Confining the equilibrium size of ¹A₁ in two electrons on four charges 2/3 (cis chain)

Two electrons move in the continuum around fixed point charges: X(1), X(2), X(3) and X(4) form a chain with bonds R, bond angles of 120° and a dihedral angle of 0°. In atomic units Ĥ = h₁ + h₂ + 1/r₁₂ + C/R, with h = −∇²/2 − (2/3)/r_X(1) − (2/3)/r_X(2) − (2/3)/r_X(3) − (2/3)/r_X(4). Here C/R is the centres' exact repulsion, so C is 3·(4/9)/1 + 2·(4/9)/1.732 + (4/9)/2 ≈ 2.069. The point group is C2v, with X(1) at (0, −1.00, 0.43)R, X(2) at (0, −0.50, −0.43)R, X(3) at (0, 0.50, −0.43)R and X(4) at (0, 1.00, 0.43)R. E(R) is the lowest level in ¹A₁ (totally symmetric). Where is its minimum, with the shape held fixed?

Bounds are rounded outwards (lower ones down, upper ones up), C is rounded down in the bound for small R, and each chord's constant term comes from its rounded slope. Gaps and percentages come from the printed numbers, and the gaps are rounded up.

At each size, h is replaced by certified lower bounds on its levels, and 1/r₁₂ by the smaller (Q r₁₂ Q)⁻¹ on a set Q of orbital pairs. That is Bazley's lower bound on E, and it also gives a ρ below the next level. A normalized ψ of K correlated Gaussians gives the upper bound λ, with residual r = (Ĥ − λ)ψ. For a shift c that makes Ĥ + c positive, (Ĥ − E)(Ĥ − ρ)/(Ĥ + c) ≥ 0. This weighted form of Temple's inequality puts E within the gap μ(ρ + c)/(ρ − λ) of λ, for a certified μ ≥ ⟨r|(Ĥ + c)⁻¹|r⟩, rounded up far enough to cover the rounding of λ. An uncertified scan with a small basis locates the well and guides the choice of sizes. At R = 1.65, where ρ = −0.345 and c = 2.237:

K | λ | weighted gap
8 | −0.7772 | 0.0121·1.892/0.4322 ≤ 0.0530
16 | −0.7810 | 0.00292·1.892/0.4360 ≤ 0.0127
32 | −0.78200 | 0.000621·1.892/0.43700 ≤ 0.00269
64 | −0.782207 | 8.81×10⁻⁵·1.892/0.437207 ≤ 0.000382
128 | −0.7822346 | 9.76×10⁻⁶·1.892/0.4372346 ≤ 0.0000423
256 | −0.78223757 | 1.25×10⁻⁶·1.892/0.43723757 ≤ 0.00000541

The well's lowest upper bound is U = −0.78223757, at R = 1.65. Other sizes, each with its own c, can do with fewer Gaussians where they lie well above that:

R | Bazley | ρ | K | λ | weighted gap | best lower bound L | seconds
0.5 | 0.3374 | 1.416 | 8 | 0.3776 | 0.0106·5.279/1.0384 ≤ 0.0539 | 0.3374 | 5.9
1.15 | −0.7442 | −0.120 | 32 | −0.72196 | 0.000450·2.782/0.60196 ≤ 0.00208 | −0.72404 | 7.7
1.52 | −0.7944 | −0.306 | 128 | −0.7798183 | 9.30×10⁻⁶·2.273/0.4738183 ≤ 0.0000447 | −0.7798630 | 20
1.615 | −0.7958 | −0.336 | 256 | −0.78211211 | 1.33×10⁻⁶·1.934/0.44611211 ≤ 0.00000577 | −0.78211788 | 69
1.636 | −0.7959 | −0.341 | 256 | −0.78222831 | 1.45×10⁻⁶·1.905/0.44122831 ≤ 0.00000627 | −0.78223458 | 69
1.65 | −0.7957 | −0.345 | 256 | −0.78223757 | 1.25×10⁻⁶·1.892/0.43723757 ≤ 0.00000541 | −0.78224298 | 87
1.655 | −0.7957 | −0.346 | 256 | −0.78222811 | 1.36×10⁻⁶·1.894/0.43622811 ≤ 0.00000591 | −0.78223402 | 64
1.675 | −0.7954 | −0.351 | 256 | −0.78212628 | 1.33×10⁻⁶·1.884/0.43112628 ≤ 0.00000582 | −0.78213210 | 64
1.77 | −0.7924 | −0.373 | 128 | −0.7803982 | 1.14×10⁻⁵·1.809/0.4073982 ≤ 0.0000507 | −0.7804489 | 21
2.2 | −0.7668 | −0.441 | 64 | −0.757348 | 0.000104·1.549/0.316348 ≤ 0.000510 | −0.757858 | 12
4.5 | −0.6121 | −0.505 | 8 | −0.600 | 0.0131·1.226/0.095 ≤ 0.170 | −0.6121 | 7.1
9.5 | −0.4983 | −0.485 | 8 | −0.4922 | 0.00751·1.388/0.0072 ≤ 1.4478 | −0.4983 | 17
20 | −0.4676 | −0.464 | 8 | −0.4628 | no bound | −0.4676 | 15

Scaling lengths by R turns R²Ĥ into a kinetic energy plus R times a fixed potential, so R²E is concave and lies above its chords. Between sizes a and b, R²(E − U) is therefore at least its own chord less |U|(R − a)(b − R). Give each size with L > U the reach w = R√((L − U)/|U|), rounded down. By Cauchy–Schwarz, E stays above U between two sizes whose reaches add up to more than the step between them:

R | L − U | w | w + next w, against the step
0.5 | 1.11963757 | 0.598 | 0.911 > 0.65
1.15 | 0.05819757 | 0.313 | 0.3967 > 0.37
1.52 | 0.00237457 | 0.0837 | 0.1036 > 0.095
1.615 | 0.00011969 | 0.0199 | 0.02309 > 0.021
1.636 | 0.00000299 | 0.00319 | —
1.65 | −0.00000541 | no reach | —
1.655 | 0.00000355 | 0.00352 | 0.02292 > 0.02
1.675 | 0.00010547 | 0.0194 | 0.104 > 0.095
1.77 | 0.00178867 | 0.0846 | 0.4726 > 0.43
2.2 | 0.02437957 | 0.388 | 2.478 > 2.3
4.5 | 0.17013757 | 2.09 | 7.81 > 5
9.5 | 0.28393757 | 5.72 | 18.32 > 10.5
20 | 0.31463757 | 12.6 | —

For small R, uniting the centres and dropping the electrons' repulsion (1s², charge 8/3) gives E ≥ −64/9 + 2.0687/R, which is at least −0.22 up to R = 0.3. Its reach there is 0.254, and 0.852 > 0.2 joins it to R = 0.5. For large R, the lowest level of h is above −0.3084 at R = 20 and never falls on stretching (Lieb and Simon), so from there on E ≥ −0.6168 > U. Over all R, then, E is lowest between R = 1.636 and 1.655 (±0.58%). The chords there, rounded down to R²E ≥ 2.11423643 − 2.57205633R and 2.12801127 − 2.58040472R, keep E above −0.7822534 and −0.7822430, so that minimum is in [−0.7822534, −0.78223757]. The minimum is between 0.33779312 and 0.3378090 below separated centres with one 1s electron on a charge 2/3 and one 1s electron on another charge 2/3 (−2/9 − 2/9 = −4/9), a depth known to ±0.0024%. Other ways of breaking up, or of changing shape, may lie lower. Bazley's bounds alone first exceed U at R = 1.15 and 2.2, going outwards.